Anticommutation bounds for the Γ model on a pair of 6-rings joined by one bond

With Pauli matrices X, Y, Z on 12 sites, H is the sum of
−YᵢZⱼ − ZᵢYⱼ on i–j = 1–2, 3–4, 5–6, 7–8, 11–12
−XᵢZⱼ − ZᵢXⱼ on i–j = 1–6, 4–5, 7–12, 8–9, 10–11
−XᵢYⱼ − YᵢXⱼ on i–j = 1–7, 2–3, 9–10
Bound its lowest eigenvalue E₀.

Bounds, including those on the stars' eigenvalues, are rounded outwards (lower ones down, upper ones up). Percentages come from the printed bounds.

The 26 terms alone give E₀ ≥ −26×1 = −26. If strings P anticommute in pairs, (Σ cP)² = Σ c². Split H into such groups, and add up their minima:
  −Y₁Z₂ − Z₁X₆ ≥ −√2
  −Z₁Y₂ − X₁Z₆ − Y₁X₇ ≥ −√3
  −Y₃Z₄ − Y₂X₃ ≥ −√2
  −Z₃Y₄ − X₂Y₃ ≥ −√2
  −Y₅Z₆ − X₄Z₅ ≥ −√2
  −Z₅Y₆ − Z₄X₅ ≥ −√2
  −Y₇Z₈ − X₈Z₉ ≥ −√2
  −Z₇Y₈ − X₇Z₁₂ − X₁Y₇ ≥ −√3
  −Y₁₁Z₁₂ − Z₇X₁₂ ≥ −√2
  −Z₁₁Y₁₂ − Z₁₀X₁₁ ≥ −√2
  −Z₈X₉ − Y₉X₁₀ ≥ −√2
  −X₁₀Z₁₁ − X₉Y₁₀ ≥ −√2
So E₀ ≥ −10×√2 − 2×√3 ≥ −17.607.

Halving some terms between two groups does better:
  −Y₁Z₂ − Z₁X₆ − 0.5X₁Y₇ ≥ −1.5
  −Z₁Y₂ − X₁Z₆ − 0.5Y₁X₇ ≥ −1.5
  −Y₃Z₄ − Y₂X₃ ≥ −√2
  −Z₃Y₄ − X₂Y₃ ≥ −√2
  −Y₅Z₆ − X₄Z₅ ≥ −√2
  −Z₅Y₆ − Z₄X₅ ≥ −√2
  −Y₇Z₈ − Z₇X₁₂ − 0.5Y₁X₇ ≥ −1.5
  −Z₇Y₈ − X₇Z₁₂ − 0.5X₁Y₇ ≥ −1.5
  −Y₁₁Z₁₂ − X₁₀Z₁₁ ≥ −√2
  −Z₁₁Y₁₂ − Z₁₀X₁₁ ≥ −√2
  −X₈Z₉ − X₉Y₁₀ ≥ −√2
  −Z₈X₉ − Y₉X₁₀ ≥ −√2
So E₀ ≥ −4×1.5 − 8×√2 ≥ −17.314.

Or split H into stars, each with half of each of one site's bonds. Their lowest eigenvalues are at least −1.708 for {1,7} and −1.367 for {2…6,8…12}, so E₀ ≥ −17.086.

From above, take a stabilizer state with X₁Z₆ = Z₁X₆ = X₄Z₅ = Z₄X₅ = X₇Z₁₂ = Z₇X₁₂ = X₈Z₉ = Z₈X₉ = X₁₀Z₁₁ = Z₁₀X₁₁ = X₂Y₃ = Y₂X₃ = +1. The other 14 terms average 0, as each anticommutes with one of these (Y₁Z₂ with X₁Z₆, Z₁Y₂ with X₁Z₆, Y₃Z₄ with X₄Z₅, Z₃Y₄ with X₄Z₅, Y₅Z₆ with Z₁X₆, Z₅Y₆ with X₁Z₆, Y₇Z₈ with X₇Z₁₂, Z₇Y₈ with X₇Z₁₂, …). So E₀ ≤ −12×1 = −12.

A Lanczos vector on 4096 states certifies E₀ ≤ −14.97619. Relative to that upper bound, the groups are 16% off, the stars 14% and the stabilizer state 20%. A moment bound minimizes ⟨H⟩ requiring only ⟨O†O⟩ ≥ 0, for O in the span of 1 and:
  the 36 single Paulis (594 moments after symmetry, 0.1 s): no gain over −26
  the 26 terms, knowing only which anticommute (Lovász): E₀ ≥ −17.314, 16% off
  the terms, with their true products (303 moments): E₀ ≥ −17.314, 16% off

Uncertified means of each type of term:
term | Lovász | last relaxation | a ground state
YZ | 0.691 | 0.691 | 0.602
ZY | 0.691 | 0.691 | 0.577
XZ | 0.691 | 0.691 | 0.587
ZX | 0.691 | 0.691 | 0.578
XY | 0.582 | 0.582 | 0.555
YX | 0.582 | 0.582 | 0.528